A Delsarte–Yudin test of an eigenspace embedding of the point graph of a generalized quadrangle of order (4, 16) as a ground state of 1/r on S⁵¹

N = 325 classical particles lie on the unit sphere in ℝ⁵², and r is the chord between two. The energy E sums 1/r over all 52650 pairs, and E₀ is its minimum. The candidate is the vertices of the point graph of a generalized quadrangle of order (4, 16), which is distance-regular with intersection array {68, 64; 1, 17}, projected on the eigenspace −17 of its adjacency matrix and normalized.

Bounds are rounded outwards (lower ones down, upper ones up).

A vertex has 68, 256 others at graph distances 1, 2. The eigenvalue equation for the inner products t_i at distance i reads 68t₁ = −17, 1 + 3t₁ + 64t₂ = −17t₁, so they are −1/4, 1/16. Their squares sum to 25/4 over all vertices, which confirms the dimension 325/(25/4) = 52.

With t = x·y = 1 − r²/2, a pair has f(t) = 1/(2 − 2t)^(1/2). The zonal polynomials of S⁵¹ are P₁ = t, P₂ = (52t² − 1)/51, P₃ = (18t³ − t)/17, P₄ = (1008t⁴ − 108t² + 1)/901, … Decimals are calculated from unrounded values, and then rounded.
t | partners n | f | P₂ | P₃ | P₄
−1/4 | 68 | 0.632455532 | 3/68 | −1/544 | −29/14416
1/16 | 256 | 0.7302967433 | −1/64 | −7/2048 | 143/217088
So E/N = ½ Σ n f = 114.9814712. The candidate's structure factors S_k = 1 + Σ n P_k are S₁ = 0, S₂ = 0, S₃ = 0, S₄ = 875/848, so it's a 3-design. Any configuration's S_k are sums of squares, and for h = Σ c_k P_k,
2E/N = 325c₀ − h(1) + Σ n (f − h) + Σ_(k≥1) c_k S_k.
A bound needs h ≤ f and c₁, c₂, … ≥ 0.

Equality needs h to touch f at each of the candidate's values of t, tangentially. That takes degree 3, which the design's strength covers. The divided differences of f at −1/4, −1/4, 1/16, 1/16 are
order 0: 0.632455532, 0.632455532, 0.7302967433, 0.7302967433
order 1: 0.2529822128, 0.3130918762, 0.3894915964
order 2: 0.1923509228, 0.2444791049
order 3: 0.1668101827
Newton's products expand as
t + 1/4 = 1/4 + P₁
(t + 1/4)² = 17/208 + (1/2) P₁ + (51/52) P₂
(t + 1/4)²(t − 1/16) = 15/3328 + (25/288) P₁ + (357/832) P₂ + (17/18) P₃
So h = 0.7121739229 + 0.3636377248 P₁ + 0.2602278704 P₂ + 0.1575429503 P₃. The slack f − h = (t + 1/4)²(t − 1/16)² f⁽⁴⁾(ξ)/24 is nonnegative, like every derivative of f.

Hence E₀/N ≥ (325c₀ − h(1))/2 ≈ (325 × 0.7121739229 − 1.493582468)/2. Both slack sums vanish exactly on the candidate, so it is a ground state, and 114.981471 ≤ E₀/N ≤ 114.981472. Newton's products have no negative coefficient on P₁, P₂, …, so the proof works for every f with nonnegative derivatives: the candidate is universally optimal in Cohn and Kumar's sense.

Lower degrees give 114.37 (degree 1, contacts at −0.003) and 114.76 (degree 2, contacts at −1, 0.013).